Local energies of the spin-1 Heisenberg chain with rhombic anisotropy

Each site n ∈ ℤ has a spin Sₙ of length 1 (ħ = 1), and

H = Σₙ [Sₙ·Sₙ₊₁ − [(Sˣₙ)² − (Sʸₙ)²]].

Bound the ground-state energy per site, e, by Barta's inequality with Jastrow functions.

Bounds are rounded outwards (lower ones down, upper ones and ⟨H⟩ up), but a fraction's decimal after ≈ is rounded to the nearest. Gaps come from the printed bounds.

Turning S₁, S₃, … by π about z leaves no positive off-diagonal element. The ground state is then nonnegative, so for any ψ > 0, e is an average of the local energy Hψ/ψ per site over configurations, and at least its minimum. For spins of length s and z component m, put ψ = φ Π √binomial(2s, s + m). A step from m to m ± 1 then contributes s ∓ m in place of a square root. In patterns, +, 0 and − are m = 1, 0 and −1.

For φ = 1 the local energy is 0 on the repeated pattern +, −1 on 0, −1.5 on +0, −4 on +−, −8/3 on ++− and −2.75 on +0+−, and a search of all patterns finds nothing lower than −4.

For φ = Πₙ u^((Sᶻₙ)²), lowering Sᶻₙ and raising Sᶻₙ₊₁ multiplies φ by u^(−2Sᶻₙ + 2Sᶻₙ₊₁ + 2); lowering Sᶻₙ twice, by 1 (with the values before the move).

pattern | local energy | at u = 5/3
+ | 0 | 0.0000
0 | −u² | −2.7778
+0 | −1.5 | −1.5000
+− | −2 − 2u⁻² | −2.7200
+000 | −0.75 − 0.5u² | −2.1389

Each piece of the local energy depends on at most two consecutive spins, so a configuration is a path through overlapping words, and the lowest is a cycle. The table shows a few, including the lowest from a search of them all, the pattern 0, so e ≥ −25/9 ≈ −2.7778. In units of 1/225, the pieces that depend on a word's last spin and on none later add up to 0 on ++, −225 on +0, −612 on +−, −450 on 0+, −625 on 00, −450 on 0−, −612 on −+, −225 on −0, 0 on −−. Each is at least −625.

For φ = Πₙ u^((Sᶻₙ)²) v^(SᶻₙSᶻₙ₊₁), lowering Sᶻₙ and raising Sᶻₙ₊₁ multiplies φ by u^(−2Sᶻₙ + 2Sᶻₙ₊₁ + 2) v^(−Sᶻₙ₋₁ + Sᶻₙ − Sᶻₙ₊₁ + Sᶻₙ₊₂ − 1); lowering Sᶻₙ twice, by v^(−2Sᶻₙ₋₁ − 2Sᶻₙ₊₁).

pattern | local energy | at u = 11/9, v = 10/13
+ | 1 − v⁻⁴ | −1.8561
0 | −u²v⁻¹ | −1.9420
+0 | −0.5 − v | −1.2692
+− | −1 − 2u⁻²v³ − v⁴ | −1.95952
++0−−0 | 1/3 − (4/3)v⁻² | −1.9200

With words of four spins, the search finds no cycle below the pattern +−, so e ≥ −1.9596.

A matrix-product state of bond dimension 32 gives e ≤ −1.745. Each row below optimizes one factor for every product of z components of its type and of even degree. The factors printed above were simplified, so a row of the same type can do better. A gap is the distance to −1.745 as a fraction of |e| ≈ 1.745.

products | factors | e ≥ | gap | some lowest patterns | ⟨H⟩ in ψ | time
one site | 1 | −2.733 | 57% | 0, +− | −1.516 | 0.01 s
pairs, distance ≤ 1 | 2 | −1.945 | 11% | 0, +−, ++0−−0 | −1.727 | 0.01 s
pairs, distance ≤ 2 | 3 | −1.938 | 11% | 0, +−, ++−−0 | −1.726 | 0.02 s
pairs, distance ≤ 3 | 4 | −1.913 | 9.6% | +, 0, +− | −1.726 | 0.05 s
pairs, distance ≤ 4 | 5 | −1.905 | 9.2% | 0, +−, ++−− | not computed | 0.5 s
degree ≤ 4, distance ≤ 2 | 8 | −1.844 | 5.7% | 0, +−, ++−− | −1.7353 | 0.04 s
degree ≤ 4, distance ≤ 3 | 17 | −1.798 | 3.0% | +−, +++0, +−−− | −1.7410 | 0.2 s

So local energies and that state give −1.798 ≤ e ≤ −1.745. The lower bound comes from the optimized factors of the row “degree ≤ 4, distance ≤ 3”, by a separate certificate that is not printed. For comparison, locally translation-invariant density matrices on four spins give e ≥ −1.799 (0.07 s).